The spinless Salpeter equation for a particle of mass 0.5 in a cored logarithmic potential

In the continuum in three dimensions (ħ = c = 1), H = √(p² + 0.25) + V(r), with V = 0.5 ln(1 + r²). Bound the lowest level E for ℓ = 0, 1 and 2. Gaps are relative to the kinetic energy, without the rest mass.

Bounds are rounded outwards (lower ones down, upper ones up). Gaps and other percentages come from the printed numbers.

Two local substitutes for the root give lower bounds. One is Herbst's inequality, which in the sector ℓ is |p| ≥ C/r with C = 2Γ(ℓ/2 + 1)²/Γ(ℓ/2 + ½)². It's applied after √(p² + 0.25) ≥ s|p| + 0.5√(1 − s²) for any s in [0, 1]. The other uses that the square root is operator monotone: for any φ(r), 0.25 + p² ≥ M = 0.25 + φ′ + (2ℓ + 2)φ/r − φ², so H ≥ V + √M if M ≥ 0. From above, the root lies below each tangent (0.25 + p² + μ²)/(2μ), which gives a Schrödinger operator, and Ritz's method can take it exactly in momentum space. All bounds are proved in interval arithmetic. Brackets show the gap to the best bound on the other side.

For ℓ = 0, where the kinetic energy is about 0.438 (uncertified):
- With C = 2/π and s = 0.79, V + 0.79C/r ≥ 0.8494, with its minimum at r ≈ 1.0, and the mass adds about 0.30655, so E ≥ 1.155 (91%).
- φ = 2.7r/(4 + r²) gives M = 0.25 + 8.1/(4 + r²) − 12.69r²/(4 + r²)² and E ≥ 1.486 (15%), tightest at r ≈ 1.8.
- φ = 2.02r/(4 + r²) + 0.1847r e^(−0.2r) gives M = 0.25 + 0.5541e^(−0.2r) − 0.03694r e^(−0.2r) − 0.03411409r²e^(−0.4r) + 6.06/(4 + r²) − 0.746188r²e^(−0.2r)/(4 + r²) − 8.1204r²/(4 + r²)² and E ≥ 1.518 (7.9%), tightest at r ≈ 0.18 and 2.1.
- The best φ solves a Klein–Gordon problem: a validated node count shows 0.25 + p² ≥ max(1.53 − V, 0)², so E ≥ 1.530 (5.2%).
- The nonrelativistic tangent μ = 0.5 adds 0.5 to the level of p² + V, at most 1.2247, so E ≤ 1.725 (45%).
- The tangent μ = 0.94 adds about 0.6030 to the level of p²/1.88 + V, at most 0.9978, so E ≤ 1.601 (16%).
- The radial function e^(−0.89r) has ⟨V⟩ ≈ 0.6293 and ⟨p²⟩ = 0.7921, so Jensen's inequality would put its kinetic term below 1.0209. Its momentum density, ∝ p²/(p² + 0.7921)⁴, gives about 0.9350, so E ≤ 1.565 (8.0%).
- Polynomials of 4, 6 and 8 terms times e^(−1.2r) give E ≤ 1.55284, 1.55282 and 1.55281 (1.0 s).
So 1.530 ≤ E ≤ 1.55281, a gap of 5.2%. The last Ritz step gained under 0.1% of that.

For ℓ = 1, where the kinetic energy is about 0.561 (uncertified):
- With C = π/2 and s = 0.87, V + 0.87C/r ≥ 1.4814, with its minimum at r ≈ 1.8, and the mass adds about 0.2465, so E ≥ 1.727 (46%).
- φ = 3r/(4 + r²) gives M = 0.25 + 15/(4 + r²) − 15r²/(4 + r²)² and E ≥ 1.891 (16%), tightest at r ≈ 2.2.
- φ = 1.6r/(4 + r²) + 0.331r e^(−0.2r) gives M = 0.25 + 1.655e^(−0.2r) − 0.0662r e^(−0.2r) − 0.109561r²e^(−0.4r) + 8/(4 + r²) − 1.0592r²e^(−0.2r)/(4 + r²) − 5.76r²/(4 + r²)² and E ≥ 1.962 (3.8%), tightest at r ≈ 0.29 and 2.9.
- The best φ gives E ≥ 1.971 (2.2%).
- The nonrelativistic tangent μ = 0.5 adds 0.5 to the level of p² + V, at most 1.7024, so E ≤ 2.203 (41%).
- The tangent μ = 1.06 adds about 0.6479 to the level of p²/2.12 + V, at most 1.3785, so E ≤ 2.027 (10%).
- The radial function r e^(−r) has ⟨V⟩ ≈ 0.9358 and ⟨p²⟩ = 1, so Jensen's inequality would put its kinetic term below 1.1181. Its momentum density, ∝ p⁴/(p² + 1)⁶, gives about 1.0522, so E ≤ 1.988 (3.0%).
- Polynomials of 4, 6 and 8 terms times r e^(−1.5r) give E ≤ 1.98335, 1.98326 and 1.98326 (1.1 s).
So 1.971 ≤ E ≤ 1.98326, a gap of 2.2%. The last Ritz step gained under 0.1% of that.

For ℓ = 2, where the kinetic energy is about 0.624 (uncertified):
- With C = 8/π and s = 0.9, V + 0.9C/r ≥ 1.9059, with its minimum at r ≈ 2.6, and the mass adds about 0.2179, so E ≥ 2.123 (29%).
- φ = 13/(10 + r) gives M = 0.25 + 78/(r(10 + r)) − 182/(10 + r)² and E ≥ 2.234 (11%), tightest at r ≈ 3.0.
- φ = 16.5/(10 + r) − 1.44e^(−0.5r) gives M = 0.25 + 99/(r(10 + r)) − 8.64e^(−0.5r)/r + 0.72e^(−0.5r) − 288.75/(10 + r)² + 47.52e^(−0.5r)/(10 + r) − 2.0736e^(−r) and E ≥ 2.2947 (1.5%), tightest at r ≈ 1.8 and 3.9.
- The best φ gives E ≥ 2.2975 (1.1%).
- The nonrelativistic tangent μ = 0.5 adds 0.5 to the level of p² + V, at most 2.04197, so E ≤ 2.5420 (39%).
- The tangent μ = 1.12 adds about 0.67161 to the level of p²/2.24 + V, at most 1.66937, so E ≤ 2.3410 (7.0%).
- The radial function r² e^(−1.1r) has ⟨V⟩ ≈ 1.15449 and ⟨p²⟩ = 1.21, so Jensen's inequality would put its kinetic term below 1.20831. Its momentum density, ∝ p⁶/(p² + 1.21)⁸, gives about 1.15241, so E ≤ 2.3069 (1.5%).
- Polynomials of 4, 6 and 8 terms times r² e^(−1.5r) give E ≤ 2.304227, 2.304150 and 2.304148 (1.2 s).
So 2.2975 ≤ E ≤ 2.304148, a gap of 1.1%. The last Ritz step gained under 0.1% of that.

The step from ℓ = 0 to ℓ = 1 is therefore between 0.418 and 0.454.